Ground-state bootstrap of a soft mode with three components

On the whole of ℝ³, with ħ = 1, H = ½(p_x² + p_y² + p_z²) + V and
  V = 0.5(x² + y² + z²) + 0.5(x² + y² + z²)² + 2(x²y² + x²z² + y²z²) − x.
Bound the ground energy E₀ on both sides.

Bounds, including derived ones, are rounded outwards (lower ones down, upper ones up). Widths, growth factors and percentages come from the printed numbers, and keep two significant digits.

Expanded, V = 0.5x⁴ + 3x²y² + 3x²z² + 0.5y⁴ + 3y²z² + 0.5z⁴ + 0.5x² + 0.5y² + 0.5z² − x. The ground state is invariant under z → −z, y → −y and (y, z) → (z, y). The partial derivatives of V are
  V_x = 2x³ + 6xy² + 6xz² + x − 1
  V_y = 6x²y + 2y³ + 6yz² + y
  V_z = 6x²z + 6y²z + 2z³ + z
Stationarity, ⟨[H, O]⟩ = 0, gives
  O = xp_x: ⟨p_x²⟩ = 2⟨x⁴⟩ + 6⟨x²y²⟩ + 6⟨x²z²⟩ + ⟨x²⟩ − ⟨x⟩
  O = yp_y: ⟨p_y²⟩ = 6⟨x²y²⟩ + 2⟨y⁴⟩ + 6⟨y²z²⟩ + ⟨y²⟩
  O = p_x: 2⟨x³⟩ + 6⟨xy²⟩ + 6⟨xz²⟩ + ⟨x⟩ − 1 = 0
So E₀ = ⟨ε⟩, with ε = 1.5x⁴ + 9x²y² + 9x²z² + 1.5y⁴ + 9y²z² + 1.5z⁴ + x² + y² + z² − 1.5x.

Every state has ⟨O†O⟩ ≥ 0, and the ground state also has ⟨O†[H, O]⟩ ≥ 0, as O cannot lower its energy. For O = ∂_x + W, with a polynomial W, these are ⟨P⟩ ≥ 0 and ⟨N⟩ ≥ 0, where
  P = xV_x + W² − W_x, N = ½V_xx − 2WV_x + 0.5|∇W|², and likewise in the other variables.

From below:
  O = ∂_x − 0.4 + 1.6x + 0.2x² + 0.2y² + 0.2z²: P₁ = 2.04x⁴ + 6.08x²y² + 6.08x²z² + 0.04y⁴ + 0.08y²z² + 0.04z⁴ + 0.64x³ + 0.64xy² + 0.64xz² + 3.4x² − 0.16y² − 0.16z² − 2.68x − 1.44
  O = ∂_y + 1.6y + 0.4xy: P₂ = 6.16x²y² + 2y⁴ + 6y²z² + 1.28xy² + 3.56y² − 0.4x − 1.6
  O = ∂_z + 1.6z + 0.4xz: P₃ = 6.16x²z² + 6y²z² + 2z⁴ + 1.28xz² + 3.56z² − 0.4x − 1.6
  ε − 0.5P₁ − 0.5P₂ − 0.5P₃ = 0.48x⁴ + 2.88x²y² + 2.88x²z² + 0.48y⁴ + 2.96y²z² + 0.48z⁴ − 0.32x³ − 0.96xy² − 0.96xz² − 0.7x² − 0.7y² − 0.7z² + 0.24x + 2.32
This equals 2 + 2.02y²z² + Σ vᵀGv, where the positive pivots of G's Gaussian elimination show that it is a sum of squares:
  v = (z², y², x², x, 1), G = [0.48, 0.47, 0.47, −0.151, −0.38175; 0.47, 0.48, 0.47, −0.151, −0.38175; 0.47, 0.47, 0.48, −0.16, −0.38; −0.151, −0.151, −0.16, 0.06, 0.12; −0.38175, −0.38175, −0.38, 0.12, 0.32], pivots ≈ 0.48, 0.020, 0.015, 0.0045, 0.011
  v = (xy, y), G = [1.94, −0.329; −0.329, 0.0635], pivots ≈ 1.9, 0.0077
  v = (xz, z), G = [1.94, −0.329; −0.329, 0.0635], pivots ≈ 1.9, 0.0077
Hence E₀ ≥ 2.

From above:
  O = ∂_x + 2.9x: N₄ = −11.6x⁴ − 34.8x²y² − 34.8x²z² − 2.8x² + 3y² + 3z² + 5.8x + 4.705
  O = ∂_y + 2.9y: N₅ = −34.8x²y² − 11.6y⁴ − 34.8y²z² + 3x² − 2.8y² + 3z² + 4.705
  O = ∂_z + 2.9z: N₆ = −34.8x²z² − 34.8y²z² − 11.6z⁴ + 3x² + 3y² − 2.8z² + 4.705
  −ε − 0.2N₄ − 0.2N₅ − 0.2N₆ − 0.1V_x = 0.82x⁴ + 4.92x²y² + 4.92x²z² + 0.82y⁴ + 4.92y²z² + 0.82z⁴ − 0.2x³ − 0.6xy² − 0.6xz² − 1.64x² − 1.64y² − 1.64z² + 0.24x − 2.723
This equals −3.63 + 3.32y²z² + Σ vᵀGv:
  v = (z², y², x², x, 1), G = [0.82, 0.8, 0.8, −0.115, −0.83575; 0.8, 0.82, 0.8, −0.115, −0.83575; 0.8, 0.8, 0.82, −0.1, −0.837; −0.115, −0.115, −0.1, 0.034, 0.12; −0.83575, −0.83575, −0.837, 0.12, 0.907], pivots ≈ 0.82, 0.040, 0.030, 0.012, 0.036
  v = (xy, y), G = [3.32, −0.185; −0.185, 0.0315], pivots ≈ 3.3, 0.021
  v = (xz, z), G = [3.32, −0.185; −0.185, 0.0315], pivots ≈ 3.3, 0.021
Hence E₀ ≤ 3.63.

Give weight 1 to x, y and z and weight 2 to each momentum. Both conditions, for all O up to a total weight, and stationarity, for products of two such O, form a semidefinite program in the moments. Its least and greatest ⟨H⟩ bound E₀, and its duals are checked exactly. The width between the bounds is relative to the zero-point energy, E₀ − min V ≈ 2.91.

constraints | free moments | lower | upper | width | seconds
⟨V⟩ with position moments only | 9 | −0.3554 | none | — | 0.02
weight 2, without ⟨O†[H, O]⟩ ≥ 0 | 8 | 2.02 | none | — | 0.02
weight 2 (13 operators) | 11 | 2.02 | 3.50 | 0.51 | 0.05
weight 3 (32 operators) | 28 | 2.5514 | 2.597 | 0.016 | 0.2
weight 4 (71 operators) | 52 | 2.555782 | 2.55633 | 1.9×10⁻⁴ | 0.6
weight 5 (140 operators) | 97 | 2.55580903 | 2.55580995 | 3.2×10⁻⁷ | 2
weight 6 (259 operators) | 158 | 2.55580915 | 2.55580917 | 6.9×10⁻⁹ | 22

Trial states give E₀ ≤ 2.583 (Hartree product) and E₀ ≤ 2.55580916 (24 oscillator states a variable). The bootstrap's upper bound passes the first at weight 4.

With constraints left out at weight 4, each bound's distance from the opposite end of the best interval, [2.55580915, 2.55580916], grows by the factor in brackets:

restriction | lower | upper
momenta appear in no product | 2.543 (×470) | 3.31 (×1400)
no product of two momenta | 2.55557 (×8.8) | 2.55654 (×1.4)
no O above weight 2 mixes variables | 2.22 (×12000) | 3.16 (×1200)
⟨O†[H, O]⟩ ≥ 0 only to weight 3, stationarity kept | 2.5521 (×140) | 2.597 (×79)
no O of weight 4 acts on y or z | 2.5523 (×130) | 2.594 (×73)

The same constraints bound other means. The further columns are uncertified.

mean of | certified at weight 4 | a loose optimum at weight 2, without ⟨O†[H, O]⟩ ≥ 0 | Hartree product state
x | [0.20869, 0.20902] | 0.16 | 0.20
x² | [0.26934, 0.26969] | 0.32 | 0.26
y² | [0.22511, 0.22540] | 0.29 | 0.22
x²y² | [0.05416, 0.05432] | 0.0073 | 0.058
y²z² | [0.04622, 0.04644] | 0 within 10⁻⁴ | 0.049
x⁴ | [0.20625, 0.20679] | 0.30 | 0.19
p_x² | [1.12412, 1.12485] | 0.85 | 1.14

The covariance of x² and y² is in [−0.00663, −0.00631], so they are anticorrelated. The variance of x is at least 0.225, so the dipole sum rule makes its polarizability at least 4 × 0.225² ≥ 0.202. A Gaussian with variances 0.22, 0.22 and 0.22, centred at (0.2, 0, 0), gives E₀ ≤ 2.5880, above the best upper bound by 1.1% of the zero-point energy.